Gap of a valence-bond solid of spins 2 and 1

An infinite chain repeats the sites A, B, C, D, of spins 2, 1, 1, 2. H = Σhᵢ has P(3) on AB, P(2) on BC, P(3) on CD and P(2) + (1/2)P(3) + (1/3)P(4) on DA, where P(J) projects two neighbours on total spin J. Bound the bulk gap Δ.

All bounds are rounded outwards (lower ones down, upper ones up). The percentage width comes from the printed bounds, as does the percentage after “at least”, which is rounded down.

The ground state Ω has n = 1, 1, 1, 3 spin-½ singlets on AB, BC, CD, DA, which caps J at 2, 1, 2, 1, and is unique by the AKLT argument. With x = Sᵢ·Sᵢ₊₁:
AB, CD: J = 1, 2, 3 has x = −3, −1, 2, so h = (x + 3)(x + 1)/15
BC: J = 0, 1, 2 has x = −2, −1, 1, so h = (x + 2)(x + 1)/6
DA: J = 0, 1, 2, 3, 4 has x = −6, −5, −3, 0, 4, so h = (x + 6)(x + 5)(101x² − 453x + 252)/15120

Upper bounds. The single mode ΣuᵢSᵢᶻΩ is orthogonal to Ω. Sᵢᶻ raises a bond's total spin J by at most 1, so the bond costs K|uᵢ − uᵢ₊₁|², with K the product of the top J's probability, the mean squared matrix element and the first penalty. Correlations are ⟨SᵢᶻSⱼᶻ⟩ = (Sᵢ+1)(Sⱼ+1)/3 times −n/(n+2) for each bond between.
bond | J: probability | squared element | K | −n/(n+2)
AB | 1: 1/2, 2: 1/2 | 2 → 3: 14/45 | 7/45 | −1/3
BC | 0: 1/3, 1: 2/3 | 1 → 2: 5/18 | 5/27 | −1/3
CD | 1: 1/2, 2: 1/2 | 2 → 3: 14/45 | 7/45 | −1/3
DA | 0: 2/5, 1: 3/5 | 1 → 2: 7/6 | 7/10 | −3/5
For uᵢ = (−1)ⁱ a cell has energy 646/135 and squared norm 182/11, so Δ ≤ 0.290. Multiplying uᵢ by 2, 3, 3, 2 on A, B, C, D changes these to 1154/45 and 996/11, so Δ ≤ 0.284. Optimizing a plane wave that alters Ω's matrix-product tensors on 1, 2, 3, 4 sites (14, 48, 152, 698 parameters, 3 s) gives Δ ≤ 0.273, 0.2462, 0.2445, 0.24429 at a phase per cell of 0. On 3 sites, waves with Sᶻ = 0, 1, 2 give 0.2445, 0.2445, 0.361.

On three sites the penalized spins of the two bonds overlap by 6j symbols. The lowest sectors of h₁ + h₂ with several states in which both bonds can be penalized:
sites | total spin | bond spins | overlaps | least nonzero level
ABC | 2 | 3 × 2 | [[1/√15]] | 15E² − 30E + 14 = 0, E = (15 − √15)/15
ABC | 3 | 3 × 2 | [[√3/3]] | 3E² − 6E + 2 = 0, E = (3 − √3)/3
CDA | 2 | 3 × 2,3 | [[√10/5,1/5]] | 50E³ − 125E² + 79E − 14 = 0, E = 0.3121
CDA | 3 | 3 × 2,3,4 | [[2√210/35,√30/10,1/√70]] | 420E³ − 1190E² + 837E − 163 = 0, E = 0.3370
CDA | 4 | 3 × 3,4 | [[√30/6,√6/6]] | 36E² − 66E + 19 = 0, E = (11 − 3√5)/12
BCD has the same least levels as ABC.
DAB has the same least levels as CDA.
Over all sectors, listed or not, the nonzero levels are at least 0.4226 on ABC and BCD; 0.312 on CDA and DAB. As H² ≥ Σ(hᵢ + hᵢ₊₁)² − Σhᵢ², and h² is at most its largest weight times h, H² ≥ γH holds with γ, set by DA, equal to 0.312 + 0.312 − 1, which is not positive.

Lower bounds. Let εₘ be the least nonzero level of m consecutive terms with open ends. Terms more than 1 apart commute, so their products are ≥ 0, and ‖h‖ ≤ 1. Squaring the block and adding its translates, as Knabe did, then gives Δ ≥ (mεₘ − 1)/(m − 1). Gosset and Mozgunov's weights j(m + 1 − j) on the terms give (28/27)(ε₆ − 3/28) at m = 6. More flexibly, a semidefinite program makes Σᵢⱼhᵢhⱼ/(m − |i − j|) − γΣhᵢ/m + Y⊗1 − 1⊗Y ≥ 0 on the block, where Y acts on the excited states of m − 1 terms, within each total spin. Over all translates Y cancels and only distant products are missing, so H² ≥ γH and Δ ≥ γ.
m | largest matrix | εₘ ≥ | its total spin and sites | Knabe | Gosset–Mozgunov | unknowns in Y | γ | seconds
2 | 3 | 0.3120 | 2, CDA | none | none | 6 | fails (≈ −0.24) | 0.04
3 | 9 | 0.2736 | 1, CDAB | none | none | 56 | 0.175 | 0.2
4 | 33 | 0.2728 | 2, BCDAB | 0.0304 | 0.0866 | 515 | 0.2388 | 0.5
5 | 135 | 0.2730 | 0, ABCDAB | 0.0912 | 0.142 | 6024 | 0.24332 | 47
6 | 382 | 0.2672 | 2, CDABCDA | 0.120 | 0.165 | – | not run | 1

What mattered at m = 4. Each version of that inequality is limited by a worst block state (uncertified), whose products at distance 0, 1, … add up to about the best γ, in units of its energy. With Y = 0 it has 15, 35, 35, 15% of its energy on successive terms (averaged over degenerate states), whereas Y forces equal shares, on average over where the block starts.
version | % of its energy in the leading parts of h | products by distance | γ
Y = 0 | DA(2): 41, AB(3): 24, CD(3): 24, BC(2): 8, the rest: 3 | 0.9836, −1.0013, 0.0952, 0.0015 | 0.0789
no products beyond distance 1 | DA(2): 30, AB(3): 25, CD(3): 25, BC(2): 18, the rest: 2 | 0.9906, −0.9564 | 0.0341
full | DA(2): 33, AB(3): 25, CD(3): 25, BC(2): 16, the rest: 1 | 0.996, −0.850, 0.091, 0.003 | 0.2388

So 0.24332 ≤ Δ ≤ 0.24429, a width of 0.40% of the upper bound. The bound from the best explicit u above is too high by at least 16%.